Moment hierarchy for a compass–Heisenberg-type model on a bond-depleted checkerboard lattice, K = (1, 1), J = 1

Spins 1/2 with Pauli matrices σ = (X, Y, Z) sit on an infinite checkerboard lattice with 1/3 of its bonds removed. Its 2D cell has four sites (A1 to A4), and A3(−1,0) is A3 shifted by (−1,0) cells. Each cell's eight bonds form two symmetry classes:
class 1, K₁ = 1: x-bonds A1–A2, A1–A4, A2–A3, A3–A4 (making squares)
class 2, K₂ = 1: y-bonds A1–A3(−1,0), A2–A4(0,−1); z-bonds A1–A3(0,1), A2–A4(−1,0) (making chains)
H = Σ K σᵞᵢσᵞⱼ + J Σ σᵢ·σⱼ counts each bond once, with J = 1. Here γ is the bond's own axis. Bound the ground-state energy per site, e.

Bounds and proved ranges are rounded outwards (lower ends down, upper ends up). Gaps and percentages come from the printed numbers.

Let k₁, k₂ be the means of ⟨σᵞσᵞ⟩ over each class and c₁, c₂ those of ⟨σ·σ⟩ over each class. Then e = k₁ + k₂ + c₁ + c₂. A symmetry that permutes the bonds' axes permutes X, Y and Z with them, by a rotation that includes time reversal if the permutation is odd. One bond is diagonal in Bell states, with levels −4, 0, 2, 2. Term by term, e ≥ −2 × 4 = −8.0000.

Any state bounds e from above. These repeat a unit along the given cell vectors, perhaps with commuting or disjoint gates on top, so that interval arithmetic can evaluate them on the infinite lattice.
optimized unit | repeated by | e ≤
eight unentangled spins | (1,1) (1,−1) | −3 + 10⁻⁶
eight spins with 16 commuting gates exp(−iθSᶻSᶻ), one a bond, in local axes | (1,1) (1,−1) | −3.6170
one 16-site cluster | (2,0) (0,2) | −3.4698
one 16-site cluster joined by four 4-site gates | (2,0) (0,2) | −3.6775

The matrix ⟨P†Q⟩ over any list of operators is positive semidefinite in every state. A ground state averaged over symmetries keeps its energy, so entries can be equated under translations and 8 point operations, and many vanish or coincide by spin symmetries and time reversal. Optimizing over the remaining entries, or moments, is a semidefinite program, whose dual certificate is verified in interval arithmetic. The list is centred on A1, with 1 included, and reach is the sum of an operator's sites' distances from the centre, in bonds. For example, with A1, A2, A3(−1,0), A3(0,1) as sites 0 to 3, the matrix's real part includes
P \ Q | X₀ | X₁ | X₂ | iZ₀Y₂ | iZ₀Y₃
X₀ | 1 | k₁ | ⟨X₀X₂⟩ | k₂ | ⟨Y₀Y₃⟩
X₁ | k₁ | 1 | ⟨X₁X₂⟩ | 0 | 0
X₂ | ⟨X₀X₂⟩ | ⟨X₁X₂⟩ | 1 | −⟨Y₀Y₃⟩ | 0
iZ₀Y₂ | k₂ | 0 | −⟨Y₀Y₃⟩ | 1 | ⟨Y₂Y₃⟩
iZ₀Y₃ | ⟨Y₀Y₃⟩ | 0 | 0 | ⟨Y₂Y₃⟩ | 1

rung | operators added (how many) | moments | e ≥ | relative gap to −3.6775 | uncertified k₁, k₂, c₁, c₂ | seconds
1 | X, Y, Z to reach 1 (15); H's own bond strings to reach 1 (12) | 14 | −4.3227 | 18% | −0.62, −0.50, −1.56, −1.64 | <0.1
2 | X, Y, Z to reach 2 (42); H's own bond strings to reach 3 (48) | 298 | −4.3227 | 18% | −0.62, −0.50, −1.56, −1.64 | <0.1
3 | other Pauli strings on bonds to reach 1 (24) | 298 | −4.0397 | 9.8% | −0.62, −0.45, −1.46, −1.51 | <0.1
4 | products of spins two steps apart to reach 2 (135) | 1098 | −3.9197 | 6.6% | −0.68, −0.40, −1.39, −1.45 | 0.7
5 | three-spin products to reach 2 (162) | 1098 | −3.8986 | 6.0% | −0.63, −0.42, −1.41, −1.44 | 0.9
6 | other Pauli strings on bonds to reach 3 (96); three-spin products to reach 4 (567) | 3703 | −3.7956 | 3.2% | −0.67, −0.37, −1.36, −1.39 | 17
Three-spin products live on connected triples.

Starting from rung 5's −3.8986, each group of operators is either dropped or extended by one shell, and the extensions' gains were used to choose rung 6:
operators | e ≥ if dropped | next reach (how many) | moments | e ≥ if extended
X, Y, Z | −3.8986 | 3 (96) | 1995 | −3.8381
H's own bond strings | −3.9105 | 5 (120) | 2533 | −3.8764
other Pauli strings on bonds | −3.8986 | 3 (96) | 1823 | −3.8331
products of spins two steps apart | −4.0266 | not run | – | –
three-spin products | −3.9197 | 3 (486) | 1823 | −3.7997
Dropping products of spins two steps apart costs most, 0.128 or 58% of that rung's gap. Of the extensions that were run, that of three-spin products gains most, 0.0989 or 45% of that rung's gap. Adding other Pauli strings on bonds gained 0.283 at first, but none of that is lost by dropping them now.

Rung 6 raises the −8.0000 found by hand to −3.7956, with a separate certificate that isn't printed. So −3.7956 ≤ e ≤ −3.6775, which is 0.6775 to 0.7956 below the unentangled state's −3. Diagonalizing 16 sites with periods (2,0) (0,2) gives an uncertified −3.7913. Minimizing and maximizing a mean under rung 5 and e ≤ −3.6775 bounds it too.
symmetry-averaged mean | rung 6, uncertified | best trial state | proved range
k₁ | −0.671 | −0.787 | −0.902 to −0.260
k₂ | −0.371 | −0.275 | −0.620 to −0.166
c₁ | −1.361 | −1.268 | not run
c₂ | −1.393 | −1.347 | −1.778 to −0.920

At other values of J, rung 5 and a state with commuting gates, its repeating unit and angles chosen afresh for each row, give these bounds, beside the rung's uncertified means:
J | e ≥ | e ≤ | relative gap | k₁ | k₂ | c₁ | c₂
0.25 | −1.7954 | −1.7242 | 4.1% | −0.75 | −0.36 | −1.24 | −1.47
0.5 | −2.4851 | −2.3498 | 5.8% | −0.70 | −0.39 | −1.34 | −1.46
0.75 | −3.1886 | −2.9820 | 6.9% | −0.66 | −0.41 | −1.38 | −1.45
1.25 | −4.6121 | −4.2535 | 8.4% | −0.61 | −0.43 | −1.42 | −1.44
1.5 | −5.3278 | −4.8907 | 8.9% | −0.59 | −0.44 | −1.43 | −1.44
2 | −6.7628 | −6.1667 | 9.7% | −0.57 | −0.44 | −1.44 | −1.43